Vibrational levels v = 0 to 6 of ⁸⁵Rb¹²⁷I

The ¹Σ⁺ state of ⁸⁵Rb¹²⁷I, not rotating, is modelled in cm⁻¹ on the whole line by

H = −0.401 d²/dx² + V, V = 11020y² + 400y³ + 700y⁴ + 900y⁵ + 1300y⁶, y = 1 − e⁻ˣ < 1.

Here x = 1.1(r − 3.261) for a bond length r in Å, and the reduced mass 50.873 u gives the kinetic coefficient K = 0.401. V was fitted to CCSD(T)/def2-TZVPP energies from 2.99 to 3.66 Å (rms error 0.1 cm⁻¹ about its unrounded minimum) and made to keep a single well outside that range; the rounded numbers define H.

Enclose the eigenvalues E₀ < … < E₆. Could a single Morse curve have these 7 levels? All claims are about this model, not about experiment.

Bounds, including derived ones and any figure marked "at least", are rounded outwards (lower ones down, upper ones up). Unless stated otherwise, widths and differences come from the printed numbers.

A lower bound on E₆ from a trial function needs one on E₇ first. The Morse curve M = 11020(y + 0.0012)² − 3 lies under V, since V − M ≈ 2.984 − 26.45y + 400y³ + 700y⁴ + 900y⁵ + 1300y⁶ is never negative for y ≤ 1 (Sturm's theorem). Its levels, 133.111(v + ½) − 0.401(v + ½)² − 3, are lower bounds by the min–max principle: E₀ ≥ 63.4, E₁ ≥ 195.7, E₂ ≥ 327.2, E₃ ≥ 457.9, E₄ ≥ 587.8, E₅ ≥ 716.9, E₆ ≥ 845.2 and E₇ ≥ 972.7.

As trial functions take φ_v = exp(−(165.96 − v)x − 166.3e⁻ˣ) L_v^(331.92 − 2v)(332.6e⁻ˣ), with L a Laguerre polynomial. They are the eigenfunctions of a Morse curve close to 11090(y + 0.000962)², and their mean energies ε and variances σ² are rational. Kato's inequalities, ε − σ²/(β − ε) ≤ E_v ≤ ε + σ²/(ε − α) for E_(v−1) ≤ α < ε < β ≤ E_(v+1), pass each level's best bound so far to its neighbour. Going down, the first step is 850.01927 − 5.3997/(972.7 − 850.01927) for E₆. Going up from E₀ ≤ 66.4057, the first step is 198.67187 + 2.3755/132.26617 for E₁.

v | ε | σ² | lower | upper
0 | 66.40561 | 1.021 | 66.3978 | 66.4057
1 | 198.67187 | 2.3755 | 198.6538 | 198.6899
2 | 330.26439 | 2.6473 | 330.2441 | 330.2846
3 | 461.18939 | 2.3303 | 461.1714 | 461.2072
4 | 591.45293 | 2.0880 | 591.4368 | 591.4690
5 | 721.06095 | 2.7653 | 721.0394 | 721.0823
6 | 850.01927 | 5.3997 | 849.9752 | 850.0612

Lehmann's method uses all functions at once: if (H − λ)(H − 972.7) is negative on a j-dimensional space, at least j levels lie between λ and 972.7, and as at most 7 lie below that, E_(7−j) > λ. Take exp(−(159.96 + k)x − 166.3e⁻ˣ) for k = 0, …, N − 1, which span φ₀ to φ₆ at N = 7. With Ritz values from above, the widths for some of the levels, in parts per million of the fundamental (132.3 cm⁻¹), are as follows. The first row is the table above, and the others are taken before rounding. Only the first row's time includes optimizing the exponents.

functions | E₀ | E₁ | E₃ | E₄ | E₅ | E₆ | time
one each | 60 | 270 | 270 | 240 | 320 | 650 | 800 ms
N = 7 | <0.001 | <0.001 | 0.42 | 27 | 65 | 280 | 8 ms
N = 11 | <0.001 | <0.001 | <0.001 | <0.001 | 0.0024 | 3.0 | 10 ms
N = 15 | <0.001 | <0.001 | <0.001 | <0.001 | <0.001 | <0.001 | 20 ms

For v = 2, 3 and 4, ε is provably below E_v (by up to 0.0019), so the mean alone would have been a false upper bound. The best of these enclosures for ⁸⁵Rb¹²⁷I, rounded outwards, are:

v | E_v | E_v − 2E_(v−1) + E_(v−2)
0 | [66.39818, 66.39819] | –
1 | [198.66929, 198.66930] | –
2 | [330.26516, 330.26517] | [−0.67526, −0.67522]
3 | [461.19132, 461.19133] | [−0.66973, −0.66969]
4 | [591.45316, 591.45317] | [−0.66434, −0.66430]
5 | [721.05584, 721.05585] | [−0.65918, −0.65914]
6 | [850.00437, 850.00438] | [−0.65417, −0.65413]

A Morse spectrum has equal second differences, so these levels are not one. Extrapolating it from the lowest three gives 15E₂ − 24E₁ + 10E₀ for v = 6. That lies in [849.89600, 849.89649], and is too low by at least 0.10 cm⁻¹.

Gaps and ratios use the printed bounds unless stated. Intermediate decimals and uncertified values are each rounded from full precision.